Proving the ground-state spin of a linear trimer of e_g ions with two electrons as the crystal field varies

The cluster has six orbitals and two electrons, with model parameters in eV:
- ions A and C: orbitals z² and x²−y² at ε = 0; U = 2.5, J = 0.5
- ion B: orbitals z² and x²−y² at ε = −0.5; U = 2.5, J = 0.5
Each atom has Σ εᵢnᵢ + U Σ nᵢ↑nᵢ↓, plus Kanamori's (U − 5J/2)nᵢnⱼ − 2J Sᵢ·Sⱼ + J(c†ᵢ↑c†ᵢ↓cⱼ↓cⱼ↑ + h.c.) for each pair of its orbitals. The hopping −t Σσ (c†ᵢσ cⱼσ + h.c.) has t = 1 for A(z²)–B(z²) and B(z²)–C(z²); t = 0.5 for A(x²−y²)–B(x²−y²) and B(x²−y²)–C(x²−y²).

Let H(λ) be this Hamiltonian with λ eV added to the levels of A(z²), B(z²) and C(z²). E(S) is the finite model's lowest energy with two electrons and total spin S. Which spin is lowest at each point of 0 ≤ λ ≤ 1.5?

Lower bounds are rounded down (after a tiny safety margin that can shift even round values), intervals where the spin is proved are rounded inwards, and those that contain a crossing outwards. Percentages come from the printed intervals.

Values on a grid prove nothing in between, but each E is a minimum of functions linear in λ, and so is concave. It therefore lies above the chord through any two lower bounds, between their points, and below the straight line ⟨H(λ)⟩ of any one trial state, whose slope is that state's occupation of the raised orbitals. The lower bounds below come from verified Cholesky factorizations (the numbers of multiplets are 21 for S = 0 and 15 for S = 1; 0.09 s in all), and the lines from the lowest state at each point, rounded upwards.

λ | E(0) ≥ | line above E(0) | E(1) ≥ | line above E(1)
0 | −2.6368 | −2.6367 + 1.9892λ | −2.3057 | −2.3056 + 1.0001λ
0.34 | −1.9632 | −2.6312 + 1.965λ | −1.9657 | −2.3056 + 1.0001λ
0.5 | −1.6536 | −2.5925 + 1.878λ | −1.8057 | −2.3056 + 1.0001λ
0.9 | −1.3652 | −1.4008 + 0.0398λ | −1.4057 | −2.3056 + 1.0001λ
0.95 | −1.3635 | −1.3908 + 0.0289λ | −1.3557 | −2.3056 + 1.0001λ
1.5 | −1.3573 | −1.3642 + 0.0047λ | −1.0001 | −0.9999 + 0.0001λ

The lines above E(0) from λ = 0.95 and 1.5 meet at λ ≈ 1.09917, at a height of −1.3590. The rival chord, under E(1), is at −1.2593 there and clears both ends too, so S = 0 on that whole interval. Between λ = 0.95 and 0.9, the chord under E(1) minus the line −1.3908 + 0.0289λ above E(0) goes from 0.007645 to −0.04091, which gives S = 0 from 0.95 down to 0.9422. Between λ = 0.9 and 0.95, the chord under E(0) minus the line −2.3056 + 1.0001λ above E(1) goes from 0.04031 to −0.007995, which gives S = 1 from 0.9 up to 0.9417. The points were chosen one at a time, each near the middle of a long stretch that was still open. Using every interval's chords and the lines from its two ends, they decide this much:

point added | proved | share of the range left open
0 and 1.5 | S = 0 on (0, 0.29) and (1.09, 1.5) | 53%
0.5 | S = 0 on (0, 0.33) and (1.06, 1.5); S = 1 on (0.35, 0.71) | 25%
0.9 | S = 0 on (0, 0.334) and (0.965, 1.5); S = 1 on (0.343, 0.94) | 2.3%
0.95 | S = 0 on (0, 0.3346) and (0.9422, 1.5); S = 1 on (0.3428, 0.9417) | 0.58%
0.34 | S = 0 on (0, 0.3373) and (0.9422, 1.5); S = 1 on (0.3376, 0.9417) | 0.053%

The singlet and the triplet cross somewhere in 0.3373 ≤ λ ≤ 0.3376. At λ = 0.34 their lines' slopes are 1.965 and 1.0001, so raising λ favours the triplet. The triplet and the singlet cross somewhere in 0.9417 ≤ λ ≤ 0.9422. At λ = 0.95 their lines' slopes are 1.0001 and 0.0289, so raising λ favours the singlet.